Bound states of a waveguide link with two leads

· A B · ↑ ·
C D E F G ·
H I J K L ·
M · N · O →
P · · · · ·

The lettered columns are 3, 2, 1, 3 and 1 wide, and the rows, from the top, 3, 2, 2, 2 and 3 high. Each arrow continues its row or column to infinity. With hard walls, bound the eigenvalues λₙ of −∇² below the continuum.

Bounds are rounded outwards (lower ones down, upper ones up). Gaps and binding energies come from the printed numbers.

The leads are 1 and 2 wide, so the continuum's edge is π²/4 = 2.467401. Hersch's method gives each shared border its own number p, and adds p∫ψ² over that border to the energy on one side and −p∫ψ² on the other, which changes nothing in total. Each piece then separates into intervals with these Robin coefficients at their ends (∞ at walls), and λ₁ is at least the lowest piece's level. The table gives each interval's two coefficients and its ground state, with rounded constants and coordinates measured within the piece, and adds up the exact levels, each rounded down.

piece | x ends: ground state | y ends: ground state | level ≥
A | (∞, 0.49): sin(1.01x) | (−0.72, ∞): sinh(0.699(3−y)) | 1.022 − 0.488 = 0.534
B | (−0.49, ∞): sin(1.18(1−x)) | (−0.92, ∞): sinh(0.912(3−y)) | 1.382 − 0.833 = 0.549
C | (∞, −0.4): sinh(0.263x) | (−0.01, ∞): sin(0.779(2−y)) | −0.070 + 0.606 = 0.536
D | (0.4, 0.16): cos(0.496x − 0.68) | (0.08, 0.72): cos(0.538y − 0.15) | 0.245 + 0.289 = 0.534
E | (−0.16, 0.41): cos(0.412x + 0.37) | (0.14, 0.92): sin(0.607(2−y) + 0.58) | 0.170 + 0.368 = 0.538
F | (−0.41, 0.95): sinh(0.374(3−x) + 0.42) | (0.06, ∞): sin(0.822(2−y)) | −0.140 + 0.675 = 0.535
G | (−0.95, ∞): sin(0.385(1−x)) | (−0.07, 3.05): sin(0.628(2−y) + 0.20) | 0.148 + 0.394 = 0.542
H | (∞, 0.02): sin(0.536x) | (0.75, 0.01): cos(0.501y − 0.98) | 0.287 + 0.250 = 0.537
I | (−0.02, 0.03): cos(0.0661x + 0.29) | (∞, −0.08): sin(0.731y) | 0.004 + 0.534 = 0.538
J | (−0.03, 0.27): cos(0.463x + 0.065) | (3.05, −0.14): sin(0.573y + 0.19) | 0.214 + 0.328 = 0.542
K | (−0.27, 0.97): sinh(0.130(3−x) + 0.13) | (∞, −0.06): sin(0.745y) | −0.017 + 0.555 = 0.538
L | (−0.97, ∞): sin(0.299(1−x)) | (2.01, 0.07): sin(0.675y + 0.32) | 0.089 + 0.455 = 0.544
M | (∞, ∞): sin(πx/3) | (0.76, −0.75): sinh(0.749y + 2.5) | 1.096 − 0.562 = 0.534
N | (∞, ∞): sin(πx) | (∞, −3.05): sinh(3.05y) | 9.869 − 9.303 = 0.566
O | (∞, 1.39): sin(2.15x) | (∞, −2.01): sinh(2.01y) | 4.603 − 4.035 = 0.568
P | (∞, ∞): sin(πx/3) | (∞, −0.76): sinh(0.743y) | 1.096 − 0.552 = 0.544

The lead at O, with p = −1.39, has π²/4 − 1.39² ≥ 0.535 and the lead at G, with p = −3.05, has π² − 3.05² ≥ 0.567. So λ₁ ≥ 0.534.

Cutting off a lead 1.5 widths down with a Robin wall of coefficient κ leaves a tail that costs at least its threshold minus κ². So λₙ is at least the smaller of that and the cut region's n-th level, which finite elements bound by Lehmann–Goerisch. The same functions, with tails that decay at the rate κ, give upper bounds. Binding is the edge minus the upper bound.

n | widest lead's κ | lower | upper | binding/edge | gap/binding
1 | 1.372 | 0.582816 | 0.582821 | 76.4% | 0.00027%
2 | 1.245 | 0.916411 | 0.916417 | 62.9% | 0.00039%
3 | 1.125 | 1.19942 | 1.19943 | 51.4% | 0.00079%
4 | 1.019 | 1.42727 | 1.42728 | 42.2% | 0.00096%
5 | 0.9098 | 1.63945 | 1.63947 | 33.6% | 0.0024%
6 | 0.7279 | 1.93736 | 1.93738 | 21.5% | 0.0038%
7 | 0.4944 | 2.22284 | 2.22286 | 9.91% | 0.0082%
8 | 0.2739 | 2.39231 | 2.39234 | 3.04% | 0.040%

Neumann cuts at the arrows' tails (Robin ones in narrower leads) leave level 9 at or above 2.731, so exactly eight levels lie below the edge. The maps give the trial probabilities in percent (uncertified), with the sign of ψ, or ± where both signs matter.

n = 1, with under 1% in the leads:
 ·  3  1  ·  ·
 8 25 11  9 <1
11 16  7  8 <1
 1  · <1  · <1
<1  ·  ·  ·  ·

n = 2, with under 1% in the leads:
  ·  <1  <1   ·   ·
+12  ±3  −3 −21  −1
+25  +4  −3 −20  −1
 +6   ·  <1   ·  <1
 +1   ·   ·   ·   ·

n = 3, with under 1% in the leads:
  ·  −8  −2   ·   ·
 ±2 −14  −3 +13  +1
+14  −2  <1 +14  +1
+18   ·  <1   ·  <1
 +8   ·   ·   ·   ·

n = 4, with under 1% in the leads (rounding makes the sum 98%):
  ·  +7  +2   ·   ·
 −8  ±4  +3  ±2  <1
 −6  −1  <1  −2  <1
+25   ·  <1   ·  <1
+38   ·   ·   ·   ·

n = 5, with under 1% in the leads:
  · +33  +8   ·   ·
 +3  ±8  ±3  ±8  +1
 +2 −13 −11  ±8  +1
 <1   ·  <1   ·  <1
 −1   ·   ·   ·   ·

n = 6, with under 1% in the leads:
  ·  −3  −1   ·   ·
 +8  +8  −3  ±5  +1
−18  +3  −2  ±5  +1
−13   ·  <1   ·  <1
+29   ·   ·   ·   ·

n = 7, with under 1% in the leads:
  ·  <1  <1   ·   ·
+24  −5  +3 ±12  −3
±10 −14  +1 ±10  −3
 −7   ·  <1   ·  <1
 +8   ·   ·   ·   ·

n = 8, with under 1% in the leads:
  · +28  +6   ·   ·
 −1 −13  −8  −7  <1
 ±2 +11  +8  +8  <1
 −4   ·  <1   ·  <1
 +4   ·   ·   ·   ·